21 particles with the Coulomb repulsion 1/r in a periodic 2D cell

21 identical classical particles lie in a periodic cell of area 21, which is a 1 : 2 rectangle. They and their images interact by v(r) = 1/r, in a uniform neutralizing background. Enclose e₀, the least value of the energy per particle e.

Bounds, including those on the frustration, are rounded outwards (lower ones down, upper ones up) after allowing for numerical error, which can move even a round value. Gaps come from the printed bounds.

The edges are 3.24, 6.481, and the wave exp(2πik·x) with indices (n₁ n₂) has k² = q/42, where q = 4n₁² + n₂². Take Ewald's split v = s + w with s = erfc(√π r)/r, and let a hat denote the Fourier transform. Then e = b + ½ Σ s(r) + ½ Σ m ŵ(k). The first sum is over a particle's partners and images, averaged over particles, and the second over k ≠ 0, with m = |Σ exp(2πik·x)|²/441. The constant is b = [−ŝ(0) − w(0)]/2 = −2. Both sums are nonnegative, so e₀ ≥ −2.0001.

A Bravais lattice fits if its reciprocal basis has integer indices with determinant ±21. The best found are:
basis | q | first three r (partners) | ½ Σ s | ½ Σ m ŵ | e, at most
(3 3) (0 7) | 45, 49 | 1.035 (2), 1.08 (2), 1.113 (2) | 0.020182 | 0.020182 | −1.95963
(3 2) (0 7) | 40, 49 | 0.976 (2), 1.08 (2), 1.205 (2) | 0.02318003 | 0.02318003 | −1.95363
(2 −5) (3 3) | 41, 45 | 0.988 (2), 1.035 (2), 1.272 (2) | 0.02375 | 0.02375 | −1.95250
(1 6) (3 −3) | 40, 45 | 0.976 (2), 1.035 (2), 1.318 (2) | 0.02476 | 0.02476 | −1.95048
None of 304 numerical descents beats the first.

Following Delsarte and Yudin, move a function g(x) = Σ g_k cos(2πk·x)/21 from the first sum to the second. Both stay nonnegative if g lies below s summed over images and g_k ≥ −ŵ(k), and the bound rises by [g₀ − g(0)]/2. Linear programs find g, and Taylor bounds on boxes prove the inequality. Gaps are relative to the 0.0404 between b and the upper bound. Unused waves have g_k = 0, so their ½ Σ m ŵ is dropped, which is listed for the best trial on the same scale. The relaxed (dual) optimum can give an unused wave an impossible m ≤ −0.002, and the first with k² < 5.5 is named.
q up to | waves | lower bound | gap | dropped | violated | seconds
13 | 20 | −1.9949 | 87% | 50% | m(0 4) = −0.68 | 0.09
25 | 42 | −1.9837 | 60% | 50% | m(1 5) = −0.33 | 0.1
45 | 74 | −1.9735 | 34% | 27% | m(2 7) = −0.088 | 0.3
89 | 142 | −1.96016 | 1.3% | under 0.1% | m(2 9) = −0.0088 | 0.4 (second of two passes)
137 | 216 | −1.95987 | 0.59% | under 0.1% | m(6 2) = −0.0044 | 2.3
208 | 334 | −1.95985 | 0.54% | under 0.1% | m(2 14) = −0.0031 | 1.4
So −1.95985 ≤ e₀ ≤ −1.95963.

Some waves of the best certificate, with m averaged over those related by symmetry (uncertified; 0 means zero within the solvers' tolerance):
indices | number | q | k | ŵ | ŵ + g_k | m, relaxed | m, trial
(0 1) | 2 | 1 | 0.154 | 4.53 | 4.56 | 0 | 0
(0 2) | 2 | 4 | 0.309 | 1.42 | 1.43 | 0 | 0
(1 0) | 2 | 4 | 0.309 | 1.42 | 1.43 | 0 | 0
(1 5) | 4 | 29 | 0.831 | 0.0448 | 0.0188 | 0 | 0
(2 4) | 4 | 32 | 0.873 | 0.0328 | 0.0115 | 0 | 0
(0 6) | 2 | 36 | 0.926 | 0.0219 | 0.0015 | 0 | 0
(3 0) | 2 | 36 | 0.926 | 0.0219 | 0.00024 | 0 | 0
(3 1) | 4 | 37 | 0.939 | 0.0199 | 0 | 0.00075 | 0
(1 6) | 4 | 40 | 0.976 | 0.0148 | 0 | 0.0038 | 0
(3 2) | 4 | 40 | 0.976 | 0.0148 | 0 | 0.0013 | 0
(2 5) | 4 | 41 | 0.988 | 0.0134 | 0 | 0.0036 | 0
(3 3) | 4 | 45 | 1.035 | 0.00915 | 0 | 0.47 | 0.50
(0 7) | 2 | 49 | 1.080 | 0.00628 | 0 | 0.98 | 1
(2 6) | 4 | 52 | 1.113 | 0.00475 | 0.00013 | 0 | 0
(3 4) | 4 | 52 | 1.113 | 0.00475 | 0 | 0.53 | 0.50
(1 7) | 4 | 53 | 1.123 | 0.00433 | 0 | 0.0016 | 0
(3 5) | 4 | 61 | 1.205 | 0.00209 | 0.0019 | 0 | 0
(0 8) | 2 | 64 | 1.234 | 0.00160 | 0.00014 | 0 | 0
(4 0) | 2 | 64 | 1.234 | 0.00160 | 0 | 0.0030 | 0
(2 7) | 4 | 65 | 1.244 | 0.00146 | 0.00412 | 0 | 0
Over all waves, and from unrounded values, the trial's ½ Σ (ŵ + g_k) m is under 1% of the gap, and its pairs' s − g is the rest.

The infinite triangular crystal has e = −1.960516. This cell provably frustrates it, by between 0.00066 and 0.00089 per particle.